The two lowest ³D° levels of O⁶⁺, with all forces screened at κ = 0.3

Two electrons move in continuous space around a fixed nucleus of charge 8. In atomic units,
H = p₁²/2 + p₂²/2 − 8exp(−0.3r₁)/r₁ − 8exp(−0.3r₂)/r₂ + exp(−0.3r₁₂)/r₁₂.
The ³D° sector has L = 2, odd parity and antisymmetry in the positions of 1 and 2. It has no s orbitals, so its continuum starts at E∞, the screened 2p energy of O⁷⁺. Enclose its lowest levels E₁ ≤ E₂, relative to the binding energies Bₖ = E∞ − Eₖ, taking the bound on E₃ from a homotopy.

Bounds and the final ranges are rounded outwards (lower ends down, upper ends up). Gaps, shortfalls and margins come from the printed numbers, unless stated otherwise.

The start. Dropping exp(−0.3r₁₂)/r₁₂ leaves H(0), two electrons in −8exp(−0.3r)/r. Counting nodes in interval arithmetic gives −5.81059384 ≤ E∞ ≤ −5.81059383. Every other orbital with l ≥ 1 lies above −1.7, and twice that exceeds E∞, so below E∞ one electron stays in 2p. Screening raises a level by between 0 and 2.4:
orbital | Coulomb | screened ≥ | Coulomb + 2.4
3d | −3.5556 | −1.5762 | −1.1556
4d | −2.0000 | −0.3657 | 0.4000
5d | −1.2800 | −0.0191 | 1.1200
There is no 6d level below −0.006.
Adding E∞, the lowest ³D° levels of H(0) are at least −7.3868 (2p3d), −6.1763 (2p4d), −5.8297 (2p5d) and −5.8166 (all the rest).

The homotopy. H(t) = H(0) + t exp(−0.3r₁₂)/r₁₂ increases with t, so E₃ ≥ −5.8297, which is H(0)'s bound, holds at t = 1 too, and starting from a higher level gains nothing.

Temple and Lehmann. Take the bound on E₃ as ρ = −5.8297. No level lies between E₂ and ρ, so (H − E₂)(H + 5.8297) ≥ 0. Any ψ with ⟨H⟩ < −5.8297 and variance σ² then gives E₂ ≥ ⟨H⟩ − σ²/(−5.8297 − ⟨H⟩). Temple's bound uses the second Rayleigh–Ritz function, and Lehmann's the function that maximizes the right-hand side, among
ψ = [Aw₂P(Ω) + Aw₁P(Ω − 2)] exp(−4r₁ − 1.8r₂) + Aw₂P(Ω − 2) exp(−6r₁ − 6r₂) − (1 ↔ 2),
where wⱼ = xⱼ + iyⱼ, A = w₁z₂ − z₁w₂, and each P(n) is any polynomial of degree n in r₁, r₂, r₁₂ (absent for n < 0). The table gives the Ritz upper bound, that function's variance, the two lower bounds, and the gap from Lehmann to Ritz.
Ω | terms | Ritz | σ² | Temple | Lehmann | gap/B₂ | seconds
1 | 4 | −5.923 | 0.0760 | −6.74 | −6.73 | 4.2 | 0.1
2 | 12 | −5.978 | 0.0599 | −6.39 | −6.14 | 0.85 | 0.4
3 | 28 | −5.997 | 0.0155 | −6.090 | −6.014 | 0.089 | 0.6
4 | 55 | −6.0003 | 0.00435 | −6.026 | −6.0030 | 0.014 | 1
5 | 96 | −6.00099 | 0.00100 | −6.0069 | −6.00141 | 0.0022 | 2
6 | 154 | −6.001100 | 2.04e-4 | −6.0023 | −6.001166 | 3.5e-4 | 5
At Ω = 2, by the unrounded values, Lehmann gives up about 0.0073 in ⟨H⟩ to cut σ² from 0.0599 to 0.0228. Interval arithmetic certifies −6.001166 ≤ E₂ ≤ −6.001100, and the upper bound gives the scale B₂ ≈ 0.1905.

A certificate of 9 terms:
ψ = (1 − 0.78r₂ + 0.11r₁₂ + 0.25r₂² + 0.059r₁² − 0.079r₂r₁₂ − 0.06r₂³ − 0.034r₁²r₂ + 0.0058r₂r₁₂²) Aw₂ exp(−4r₁ − 1.8r₂) − (1 ↔ 2)
has ⟨H⟩ ≈ −5.9943 and σ² ≈ 0.00623. Subtracting 0.00623/0.1646 gives E₂ ≥ −6.033, which is 0.17 B₂ short of the upper bound. Refitting without each term in turn, with unrounded coefficients, multiplies the shortfall by 17, 8.9, 2.4, 3.5, 1.8, 1.8, 6.1, 2.4, 1.3.

Uncertified moments of three trial functions for E₂, where a cusp is the mean logarithmic slope of ψ/A at contact:
function | Ritz, Ω = 2 | Lehmann, Ω = 2 | Ritz, Ω = 6
⟨r₁⟩ = ⟨r₂⟩ | 1.982 | 1.894 | 2.237
⟨r₁₂⟩ | 3.397 | 3.228 | 3.900
⟨1/r₁₂⟩ | 0.3713 | 0.3993 | 0.3311
cusp in r₁ (Kato's value: −4) | −3.993 | −3.983 | −3.999

Level 1. The lower bound on E₂, rounded down, now serves as ρ = −6.002, with
ψ = [Aw₂P(Ω) + Aw₁P(Ω − 2)] exp(−4r₁ − 3r₂) + Aw₂P(Ω − 2) exp(−6r₁ − 6r₂) − (1 ↔ 2).
Ω | terms | Ritz | σ² | Temple | Lehmann | gap/B₁ | seconds
0 | 1 | −6.6 | 0.865 | −8.1 | −8.1 | 1.4 | 0.07
1 | 4 | −6.84 | 0.185 | −7.07 | −6.95 | 0.10 | 0.1
2 | 12 | −6.8777 | 0.0329 | −6.916 | −6.8850 | 0.0068 | 0.5
3 | 28 | −6.88144 | 0.00420 | −6.8863 | −6.88202 | 5.4e-4 | 0.8
4 | 55 | −6.881738 | 3.68e-4 | −6.88216 | −6.881779 | 3.8e-5 | 1
5 | 96 | −6.8817571 | 2.79e-5 | −6.881789 | −6.8817601 | 2.8e-6 | 3
At Ω = 2, by the unrounded values, Lehmann gives up about 0.0063 in ⟨H⟩ to cut σ² from 0.0329 to 0.0117. So −6.8817601 ≤ E₁ ≤ −6.8817571, and the upper bound gives the scale B₁ ≈ 1.071.

A certificate of 8 terms:
ψ = (r₂ + 0.11r₁₂ − 0.34r₂² + 0.2r₂³ + 0.0055r₁r₂r₁₂) Aw₂ exp(−4r₁ − 3r₂) + (0.32 − 0.12r₂) Aw₁ exp(−4r₁ − 3r₂) + (0.47) Aw₂ exp(−6r₁ − 6r₂) − (1 ↔ 2)
has ⟨H⟩ ≈ −6.8802 and σ² ≈ 0.0115. Subtracting 0.0115/0.8782 gives E₁ ≥ −6.894, which is 0.011 B₁ short of the upper bound. Refitted without each term in turn, the shortfall grows by factors of 12, 3.5, 1.7, 2.4, 1.0, 4.3, 1.8, 2.2.

What mattered for E₁. With the space at Ω = 4 restricted in one way at a time, the unrounded bounds lie this far from the unrounded Ritz value at Ω = 5, in units of B₁:
restriction | terms | Ritz above | Lehmann below
full space | 55 | 1.8e-5 | 2.0e-5
without exp(−6r₁ − 6r₂) | 45 | 5.5e-5 | 5.3e-5
no r₁₂ in P | 27 | 0.0027 | 0.033
even powers of r₁₂ in P | 36 | 2.1e-4 | 0.0080
P linear in r₁₂ | 43 | 5.4e-5 | 0.0011
P quadratic in r₁₂ | 51 | 1.9e-5 | 6.1e-5
only the factor Aw₂ | 45 | 3.1e-5 | 3.5e-5

What the starting level buys:
start at t = 0 | steps in t | E₃ ≥ | margin over E₂'s upper bound, in B₂
E₃ ≥ −5.8297 | none | −5.8297 | 0.90
E₄ ≥ −5.8166 | 0.15 | −5.8341 | 0.88

What follows. One unit of energy is about 27.211 eV, and the approximate values come from the lower ends. The last 2 columns show how far each lower bound falls short of the best upper one, divided by that level's scale.
k | Bₖ | ≈ Bₖ in eV | H(0) | Lehmann
1 | 1.0711632 to 1.0711663 | 29.1 | 0.47 | 2.8e-6
2 | 0.190506 to 0.190573 | 5.18 | 0.92 | 3.5e-4
Any third ³D° level is bound by at most 0.020.